A quantum dot of ten unit cubes in two layers

Layer 1:
· · A ·
· B C ·
D E F G

Layer 2:
· · · ·
· · · ·
H I J ·

Layers are stacked along z, with x to the right and y up the page. Bound the lowest eigenvalue λ of the continuum −∇² in the union of A to J, with ψ = 0 on its surface. How much does λ rise when one cube is removed?

Bounds, including those on each rise, are rounded outwards (lower ones down, upper ones up). Gaps and rises come from the printed bounds.

Enlarging the dot lowers λ, so the enclosing 4×3×2 box gives λ ≥ π²(1/16 + 1/9 + 1/4) ≥ 4.180. The ball of the same volume 10, with a radius just under 1.3366, lies lower too (Faber–Krahn), so λ ≥ π²/1.3366² ≥ 5.524. Along a wall-to-wall chord of length ℓ, the kinetic energy is at least π²/ℓ² per unit probability. Summed over the axis-parallel chords through a point, 1/ℓ² is 1/16 + 1/9 + 1/4 = 61/144 in F; 1/16 + 1/4 + 1/4 = 9/16 in E; 1/16 + 1/4 + 1 = 21/16 in D; 1/9 + 1/4 + 1 = 49/36 in C, H, I and J; 1/4 + 1/4 + 1 = 3/2 in B; 1/16 + 1 + 1 = 33/16 in G; and no less in A. So λ ≥ 61π²/144 ≥ 4.180.

A plane section, which costs at least its own lowest level (certified separately), can replace two of the chords. Each cube then pays for its section and for the chord normal to it.

normal | sections and their lower bounds | a cheapest cube | λ ≥
x | ACFJ 9.35; BEI 9.58; DH 12.33; G 19.73 | F: 9.35 + π²/16 | 9.96
y | DEFGHIJ 3.49; BC 12.33; A 19.73 | F: 3.49 + π²/9 | 4.58
z | ABCDEFG 4.30; HIJ 10.96 | D: 4.30 + π²/4 | 6.76

The inscribed 3×1×2 box DEFHIJ gives λ ≤ 49π²/36 ≤ 13.44. A better trial state mixes the normalized ground states of three boxes, each extended by zero: u₁ on DEFHIJ (3×1×2, level 13.44), u₂ on BCEF (2×2×1, level 14.81) and u₃ on DEFG (4×1×1, level 20.36). Where they overlap, (∫uᵢuⱼ, ∫∇uᵢ·∇uⱼ) is (0.291, 1.77) for u₁u₂; (0.535, 6.92) for u₁u₃; (0.510, 6.59) for u₂u₃. These are rounded to the safe side, and ψ = 10u₁ + 7u₂ − u₃ has ∫ψ² ≥ 172.9 and ∫|∇ψ|² ≤ 2107.19, so λ ≤ 12.19.

Hersch's method gives each shared face its own number p, and adds p∫ψ² over that face to the energy on one side and −p∫ψ² on the other, which changes nothing in total. Each cube then separates into intervals with these Robin coefficients at their ends (∞ at walls), and λ is at least the lowest cube's level. The table gives each interval's two coefficients and its ground state, with rounded constants and coordinates measured within the cube, and adds up the exact levels, each rounded down.

cube | x ends: ground state | y | z | level ≥
A | (∞, ∞): sin(πx) | (−3, ∞): sinh(2.98(1−y)) | (∞, ∞): sin(πz) | 9.86 − 8.91 + 9.86 = 10.81
B | (∞, 0.1): sin(1.63x) | (−1.6, ∞): sinh(1.43(1−y)) | (∞, ∞): sin(πz) | 2.66 − 2.04 + 9.86 = 10.48
C | (−0.1, ∞): sin(1.50(1−x)) | (−1.4, 3): sinh(1.33(1−y) + 0.47) | (∞, ∞): sin(πz) | 2.26 − 1.76 + 9.86 = 10.36
D | (∞, −1.8): sinh(1.68x) | (∞, ∞): sin(πy) | (∞, 0.5): sin(1.84z) | −2.82 + 9.86 + 3.37 = 10.41
E | (1.8, 0.2): sin(1.17x + 0.57) | (∞, 1.6): sin(2.20y) | (∞, 1.1): sin(2.06z) | 1.35 + 4.83 + 4.24 = 10.42
F | (−0.2, 3): sin(1.05(1−x) + 0.34) | (∞, 1.4): sin(2.15y) | (∞, 1.5): sin(2.17z) | 1.09 + 4.61 + 4.72 = 10.42
G | (−3, ∞): sinh(2.98(1−x)) | (∞, ∞): sin(πy) | (∞, ∞): sin(πz) | −8.91 + 9.86 + 9.86 = 10.81
H | (∞, −1.2): sinh(0.790x) | (∞, ∞): sin(πy) | (−0.5, ∞): sin(1.17(1−z)) | −0.63 + 9.86 + 1.35 = 10.58
I | (1.2, 0.1): cos(0.985x − 0.88) | (∞, ∞): sin(πy) | (−1.1, ∞): sinh(0.553(1−z)) | 0.96 + 9.86 − 0.31 = 10.51
J | (−0.1, ∞): sin(1.50(1−x)) | (∞, ∞): sin(πy) | (−1.5, ∞): sinh(1.29(1−z)) | 2.26 + 9.86 − 1.66 = 10.46

Hence λ ≥ 10.36, set by C, which beats the planes' 9.96. Subdividing tightens this. Each row below uses the optimal p on its grid for the lower bound, and Rayleigh–Ritz with piecewise triquadratic functions for the upper one. Graded parts grow as 1:3:5 from both ends.

parts per side | numbers p | functions | lower | upper | gap/upper | time
1 | 12 | 25 | 10.46 | 11.58 | 9.7% | 7 ms
2 equal | 168 | 387 | 10.71 | 11.39 | 6.0% | 20 ms
4 equal | 1632 | 4039 | 10.98 | 11.31 | 2.9% | 0.2 s
4 graded | 1632 | 4039 | 11.06 | 11.29 | 2.0% | 0.2 s
6 graded | 5832 | 14795 | 11.15 | 11.27 | 1.1% | 1.6 s

Removing a cube can only raise λ. The same method encloses the new level, here for seven of the cubes, favouring the well-occupied ones, beside the (uncertified) probability that each held before. Rises are measured from [11.15, 11.27].

removed | probability | lower | upper | rise
A | <0.1% | 11.09 | 11.31 | at most 1.5%
B | 7.7% | 12.80 | 12.95 | 13% to 17%
E | 35% | 15.82 | 16.28 | 40% to 47%
F, which cuts off G | 25% | 13.61 | 13.83 | 20% to 25%
H | 2.1% | 11.39 | 11.64 | 1.0% to 4.4%
I | 13% | 13.14 | 13.38 | 16% to 20%
J | 7.1% | 12.50 | 12.75 | 10% to 15%